Weighted Anderson clusters for the spin-½ Heisenberg ladder with unequal legs, and with ring exchange

Each cell n ∈ ℤ has spins aₙ and bₙ of length ½ (ħ = 1), and

H = Σₙ [aₙ·aₙ₊₁ + 2 bₙ·bₙ₊₁ + 0.5 aₙ·bₙ + 0.2 R(aₙ, bₙ, bₙ₊₁, aₙ₊₁)],

where R is the cyclic permutation of four spins plus its inverse. Bound the ground-state energy per cell, e, by sharing each coupling among its copies in a finite cluster, equally and then optimally.

Gaps come from the printed, rounded bounds.

If the translates of K add up to H, then e is at least K's lowest level. All bounds are verified and rounded outwards. On the consecutive sites a₁, b₁, a₂, b₂ (written a₁…b₂), equal shares give

K = a₁·a₂ + 2 b₁·b₂ + (1/4) (a₁·b₁ + a₂·b₂) + (1/5) R(a₁, b₁, b₂, a₂).

For total spin 0, with a₁ + b₁ of length 0 or 1, the matrix is [[−7/40, −11√3/20], [−11√3/20, −63/40]]. The sectors of K begin at −(35 + 2√559)/40 ≈ −2.0572 for total spin 0 (2 multiplets), −1.546 for 1 (3) and 1.275 for 2 (1). So e ≥ −2.058.

On b₁…b₃, equal shares give

K = a₂·a₃ + b₁·b₂ + b₂·b₃ + (1/4) (a₂·b₂ + a₃·b₃) + (1/5) R(a₂, b₂, b₃, a₃).

The sectors of K begin at −1.738 for total spin ½ (5 multiplets), −1.019 for 3/2 (4) and 1.275 for 5/2 (1). So e ≥ −1.738.

The lowest multiplet has ⟨b₁·b₂⟩ = −0.65 and ⟨b₂·b₃⟩ = −0.27; ⟨a₂·b₂⟩ = −0.05 and ⟨a₃·b₃⟩ = −0.10. To first order, moving part of a positive coupling to a copy with a higher mean raises the level. Optimizing and rounding gives

K = a₂·a₃ + 0.75 b₁·b₂ + 1.25 b₂·b₃ + 0.25 a₂·b₂ + 0.25 a₃·b₃ + 0.2 R(a₂, b₂, b₃, a₃).

The sectors of K begin at −1.6872 for total spin ½, −1.110 for 3/2 and 1.275 for 5/2. So e ≥ −1.688. This cluster's −1.687 in the table below uses the shares before rounding.

Matrix-product states of bond dimension χ give e ≤ −1.190 (χ = 2), −1.334 (χ = 4), −1.366 (χ = 8), −1.374 (χ = 16), −1.375 (χ = 32) and −1.376 (χ = 48). For 13 of the 21 clusters tried, picked by their results, the table has the lower bound with equal shares, that level's total spin, and the bound with optimized shares. A gap is the distance to −1.376 as a fraction of that bound's depth below the infinite-temperature energy of 0.05.

cluster | spins | states | equal shares | total spin | gap | optimized | gap | time
a₁…b₂ | 4 | 16 | −2.058 | 0 | 48% | −2.058 | 48% | 0.01 s
b₁…b₃ | 5 | 32 | −1.738 | ½ | 25% | −1.687 | 22% | 0.02 s
b₁…a₄ | 6 | 64 | −1.593 | 1 | 15% | −1.553 | 12% | 0.02 s
b₁…b₄ | 7 | 128 | −1.605 | ½ | 16% | −1.521 | 10% | 0.04 s
a₁…b₄ | 8 | 256 | −1.558 | 0 | 13% | −1.496 | 8.4% | 0.2 s
b₁…b₅ | 9 | 512 | −1.527 | ½ | 11% | −1.458 | 5.8% | 0.3 s
b₁…a₆ | 10 | 1024 | −1.512 | 1 | 9.5% | −1.444 | 4.8% | 0.6 s
b₁…b₆ | 11 | 2048 | −1.509 | ½ | 9.3% | −1.434 | 4.1% | 1 s
a₁…b₆ | 12 | 4096 | −1.482 | 0 | 7.4% | −1.428 | 3.6% | 6 s
a₁…a₇ | 13 | 8192 | −1.498 | ½ | 8.6% | −1.423 | 3.3% | 7 s
b₁…b₇ | 13 | 8192 | −1.478 | ½ | 7.2% | −1.416 | 2.8% | 6 s
a₁…b₇ | 14 | 16384 | −1.462 | 0 | 6.0% | −1.414 (unconverged) | 2.7% | 18 s
b₁…a₈ | 14 | 16384 | −1.477 | 1 | 7.1% | −1.412 | 2.5% | 11 s

So −1.412 ≤ e ≤ −1.376. The lower bound comes from the row b₁…a₈, by a separate certificate that is not printed. Optimized, b₁…b₅ already beats the −1.462 of 14 spins with equal shares. On b₁…b₆ optimizing gains 0.075. With the rest kept equal, reweighting aₙ·aₙ₊₁ alone recovers 29% of the unrounded gain; bₙ·bₙ₊₁ alone, 72%; aₙ·bₙ alone, 2%; R(aₙ, bₙ, bₙ₊₁, aₙ₊₁) alone, 1% (separate gains need not add up).

On b₁…a₈, the rounded shares below, listed from left to right, prove e ≥ −1.413. This cluster's −1.412 in the table above uses the shares before rounding. At the optimum, some state of the lowest level gives all copies of a term one mean. The means are uncertified.

term | copies' means at equal shares | new shares | common mean at the optimum | trial state
aₙ·aₙ₊₁ | −0.56, −0.32, −0.38, −0.49, −0.22, −0.66 | 0.1, 0.22, 0.28, 0.23, 0.13, 0.04 | −0.426 | −0.418
bₙ·bₙ₊₁ | −0.64, −0.28, −0.47, −0.42, −0.32, −0.59 | 0.09, 0.3, 0.51, 0.55, 0.4, 0.15 | −0.436 | −0.424
aₙ·bₙ | −0.11, −0.14, −0.12, −0.15, −0.11, −0.12 | 0.02, 0.1, 0.15, 0.14, 0.08, 0.01 | −0.131 | −0.134
R(aₙ, bₙ, bₙ₊₁, aₙ₊₁) | −0.30, −0.34, −0.32, −0.32, −0.39 | 0.03, 0.05, 0.05, 0.05, 0.02 | −0.235 | −0.215

Periodic rings have the uncertified energies per cell −1.4247 for 6 cells (below [−1.412, −1.376]), −1.3150 for 7 (above) and −1.4026 for 8 (inside).

With coupling J on R(aₙ, bₙ, bₙ₊₁, aₙ₊₁), the cluster b₁…b₃ has these rounded best shares. The upper bounds use χ ≤ 16.

J | equal-share bound | shares of bₙ·bₙ₊₁ | aₙ·bₙ | e ≥ | e ≤
0.1 | −1.729 | 0.9, 1.1 | 0.4, 0.1 | −1.715 | −1.366
0.3 | −1.806 | 0.6, 1.4 | 0.3, 0.2 | −1.702 | −1.408
0.4 | −1.921 | 0.5, 1.5 | 0.25, 0.25 | −1.780 | −1.469
0.6 | −2.232 | 0.5, 1.5 | 0.5, 0 | −2.118 | −1.654